Ising three-leg ladder, with J₁, J₂, J₃, J₄, J₅ and h

Each cell of an infinite three-leg ladder has spins a, b and c, each ±1. A prime marks a spin of the previous cell. The energy is the sum over cells of w = J₁(ab + bc) + J₂(aa′ + cc′) + J₃bb′ + J₄(aba′b′ + bcb′c′) + J₅(ac′ + ca′) − h(a + b + c). Bound the least energy per cell, E₀, over all sequences, for (J₁, J₂, J₃, J₄, J₅, h) = (8, 3, 4, −2, 6, 21), (2, −3, 1, 1, 2, 4) and (3, 1, 2, 2, 2, 9).

A sequence is a walk v → v′ on 8 states, the last cell, and w(x) is the cost of appending x. For any function u, u(v′) − u(v) telescopes, so E₀ ≥ min [w + u(v′) − u(v)] over all steps. Any cycle's mean cost is an upper bound, and the best u reaches the minimum mean cycle.

For (8, 3, 4, −2, 6, 21), no step is cheaper than appending +++ to −−−, so E₀ ≥ 16 − 6 − 4 − 4 − 12 − 63 = −73. Let fₖ(v) = min [w + fₖ₋₁(v′)], with f₀ = 0, be the least cost of k steps from v.

v | w(+++) | w(++−) | w(+−+) | w(+−−) | w(−++) | w(−+−) | w(−−+) | w(−−−) | f₁ | f₂ | f₃ | f₄
+++ | −29 | −17 | −19 | 17 | −17 | −5 | 17 | 53 | −29 | −68 | −103 | −152
++− | −43 | −27 | −41 | 15 | −7 | 9 | 19 | 75 | −43 | −72 | −125 | −154
+−+ | −29 | −25 | −19 | 25 | −25 | −21 | 25 | 69 | −29 | −84 | −113 | −168
+−− | −51 | −27 | −33 | 15 | −23 | 1 | 35 | 83 | −51 | −80 | −119 | −154
−++ | −43 | −7 | −41 | 19 | −27 | 9 | 15 | 75 | −43 | −72 | −125 | −154
−+− | −57 | −17 | −63 | 17 | −17 | 23 | 17 | 97 | −63 | −92 | −147 | −176
−−+ | −51 | −23 | −33 | 35 | −27 | 1 | 15 | 83 | −51 | −80 | −119 | −154
−−− | −73 | −25 | −47 | 25 | −25 | 23 | 25 | 97 | −73 | −102 | −141 | −176

Cutting the walk into free pieces of k steps gives E₀ ≥ min fₖ/k = −73, −51, −49, −44. Karp's algorithm finds the cycle (+−+ −+−), which gives E₀ ≤ −42, leaving gaps of 22%, 6.5%, 5.0%, 1.4%. Gaps are relative to the full range of the energy per cell, from the minimum to the maximum mean cycle, 139. Take u = min [fₖ + 42k] over k = 0 to 4. Then no excess Δ = w + u(v′) − u(v) + 42 is negative:

v | u | Δ(+++) | Δ(++−) | Δ(+−+) | Δ(+−−) | Δ(−++) | Δ(−+−) | Δ(−−+) | Δ(−−−)
+++ | 0 | 13 | 24 | 23 | 50 | 24 | 16 | 50 | 64
++− | −1 | 0 | 15 | 2 | 49 | 35 | 31 | 53 | 87
+−+ | 0 | 13 | 16 | 23 | 58 | 16 | 0 | 58 | 80
+−− | −9 | 0 | 23 | 18 | 57 | 27 | 31 | 77 | 103
−++ | −1 | 0 | 35 | 2 | 53 | 15 | 31 | 49 | 87
−+− | −21 | 6 | 45 | 0 | 71 | 45 | 65 | 71 | 129
−−+ | −9 | 0 | 27 | 18 | 77 | 23 | 31 | 57 | 103
−−− | −31 | 0 | 47 | 26 | 89 | 47 | 75 | 89 | 139

Δ vanishes along −+− → +−+ → −+−, which repeats (+−+ −+−), so E₀ = 2J₄ − 2J₁ − 2J₂ − J₃ − 2J₅ = −42. No other cycle ties. A cheapest fault, …(+−+ −+−) +−+ ++− +−+ −+− (+−+ −+−)…, pays 16 on +−+ → ++− and 2 on ++− → +−+, or 18 in all. Now vary h ≥ 0 alone. As E₀ is concave, certificates at the crossings and limits (not shown) prove the whole table.

a ground state | E₀ | range
(+−+ −+−) | −42 | 0 ≤ h ≤ 76/3
(+++) | 34 − 3h | h ≥ 76/3

For (2, −3, 1, 1, 2, 4), no step is cheaper than appending ++− to +−−, so E₀ ≥ −6 − 1 − 2 − 4 − 4 = −17.

v | w(+++) | w(++−) | w(+−+) | w(+−−) | w(−++) | w(−+−) | w(−−+) | w(−−−) | f₁ | f₂ | f₃ | f₄
+++ | −7 | −3 | −13 | 3 | −3 | 1 | 3 | 19 | −13 | −26 | −39 | −52
++− | −7 | −11 | −9 | −9 | 5 | 1 | 15 | 15 | −11 | −26 | −37 | −52
+−+ | −13 | −5 | −7 | 5 | −5 | 3 | 5 | 17 | −13 | −26 | −39 | −52
+−− | −9 | −17 | −7 | −3 | 7 | −1 | 13 | 17 | −17 | −28 | −43 | −54
−++ | −7 | 5 | −9 | 15 | −11 | 1 | −9 | 15 | −11 | −26 | −37 | −52
−+− | −7 | −3 | −5 | 3 | −3 | 1 | 3 | 11 | −7 | −20 | −33 | −46
−−+ | −9 | 7 | −7 | 13 | −17 | −1 | −3 | 17 | −17 | −28 | −43 | −54
−−− | −5 | −5 | −7 | 5 | −5 | −5 | 5 | 17 | −7 | −20 | −33 | −46

So E₀ ≥ min fₖ/k = −17, −14, −43/3, −27/2. Karp's algorithm finds the cycle (+++ +−+), which gives E₀ ≤ −13, leaving gaps of 13%, 3.3%, 4.4%, 1.7%. Gaps are relative to the full range, 30. Take u = min [fₖ + 13k] over k = 0 to 4. Then no excess Δ = w + u(v′) − u(v) + 13 is negative:

v | u | Δ(+++) | Δ(++−) | Δ(+−+) | Δ(+−−) | Δ(−++) | Δ(−+−) | Δ(−−+) | Δ(−−−)
+++ | 0 | 6 | 10 | 0 | 12 | 10 | 14 | 12 | 32
++− | 0 | 6 | 2 | 4 | 0 | 18 | 14 | 24 | 28
+−+ | 0 | 0 | 8 | 6 | 14 | 8 | 16 | 14 | 30
+−− | −4 | 8 | 0 | 10 | 10 | 24 | 16 | 26 | 34
−++ | 0 | 6 | 18 | 4 | 24 | 2 | 14 | 0 | 28
−+− | 0 | 6 | 10 | 8 | 12 | 10 | 14 | 12 | 24
−−+ | −4 | 8 | 24 | 10 | 26 | 0 | 16 | 10 | 34
−−− | 0 | 8 | 8 | 6 | 14 | 8 | 8 | 14 | 30

Δ vanishes along +−+ → +++ → +−+, which repeats (+++ +−+), so E₀ = 2J₂ − J₃ − 2J₄ + 2J₅ − 2h = −13. The only other such cycles, (++− +−−) and (−++ −−+), share no state with it or each other, so there is no residual entropy. Now vary h ≥ 0 alone.

a ground state | E₀ | range
(++− +−−) | −13 | 0 ≤ h ≤ 4
(+++ +−+) | −5 − 2h | 4 ≤ h ≤ 10
(+++) | 5 − 3h | h ≥ 10

For (3, 1, 2, 2, 2, 9), no step is cheaper than appending +++ to −+−, so E₀ ≥ 6 − 2 + 2 − 4 − 4 − 27 = −29.

v | w(+++) | w(++−) | w(+−+) | w(+−−) | w(−++) | w(−+−) | w(−−+) | w(−−−) | f₁ | f₂ | f₃ | f₄
+++ | −9 | −7 | −15 | 7 | −7 | −5 | 7 | 29 | −15 | −36 | −51 | −72
++− | −19 | −5 | −17 | 1 | −9 | 5 | 13 | 31 | −19 | −38 | −55 | −74
+−+ | −21 | −11 | −3 | 11 | −11 | −1 | 11 | 25 | −21 | −36 | −57 | −72
+−− | −23 | −17 | −13 | 13 | −5 | 1 | 9 | 35 | −23 | −38 | −59 | −74
−++ | −19 | −9 | −17 | 13 | −5 | 5 | 1 | 31 | −19 | −38 | −55 | −74
−+− | −29 | −7 | −19 | 7 | −7 | 15 | 7 | 33 | −29 | −44 | −65 | −80
−−+ | −23 | −5 | −13 | 9 | −17 | 1 | 13 | 35 | −23 | −38 | −59 | −74
−−− | −25 | −11 | −23 | 11 | −11 | 3 | 11 | 45 | −25 | −44 | −61 | −80

So E₀ ≥ min fₖ/k = −29, −22, −65/3, −20. Karp's algorithm finds the cycle (+++ +−+), which gives E₀ ≤ −18, leaving gaps of 17%, 6.3%, 5.8%, 3.2%. Gaps are relative to the full range, 63. Take u = min [fₖ + 18k] over k = 0 to 4. Then no excess Δ = w + u(v′) − u(v) + 18 is negative:

v | u | Δ(+++) | Δ(++−) | Δ(+−+) | Δ(+−−) | Δ(−++) | Δ(−+−) | Δ(−−+) | Δ(−−−)
+++ | 0 | 9 | 9 | 0 | 20 | 9 | 2 | 20 | 39
++− | −2 | 1 | 13 | 0 | 16 | 9 | 14 | 28 | 43
+−+ | −3 | 0 | 8 | 15 | 27 | 8 | 9 | 27 | 38
+−− | −5 | 0 | 4 | 7 | 31 | 16 | 13 | 27 | 50
−++ | −2 | 1 | 9 | 0 | 28 | 13 | 14 | 16 | 43
−+− | −11 | 0 | 20 | 7 | 31 | 20 | 33 | 31 | 54
−−+ | −5 | 0 | 16 | 7 | 27 | 4 | 13 | 31 | 50
−−− | −8 | 1 | 13 | 0 | 32 | 13 | 18 | 32 | 63

Δ vanishes along +−+ → +++ → +−+, which repeats (+++ +−+), so E₀ = 2J₂ − J₃ − 2J₄ + 2J₅ − 2h = −18. No other cycle ties. A cheapest fault, …(+++ +−+) +++ −+− +++ +−+ (+++ +−+)…, pays 2 on +++ → −+−. Now vary h ≥ 0 alone.

a ground state | E₀ | range
(+−+ −+−) | −10 | 0 ≤ h ≤ 2
(+++ −+−) | −8 − h | 2 ≤ h ≤ 8
(+++ +−+) | −2h | 8 ≤ h ≤ 18
(+++) | 18 − 3h | h ≥ 18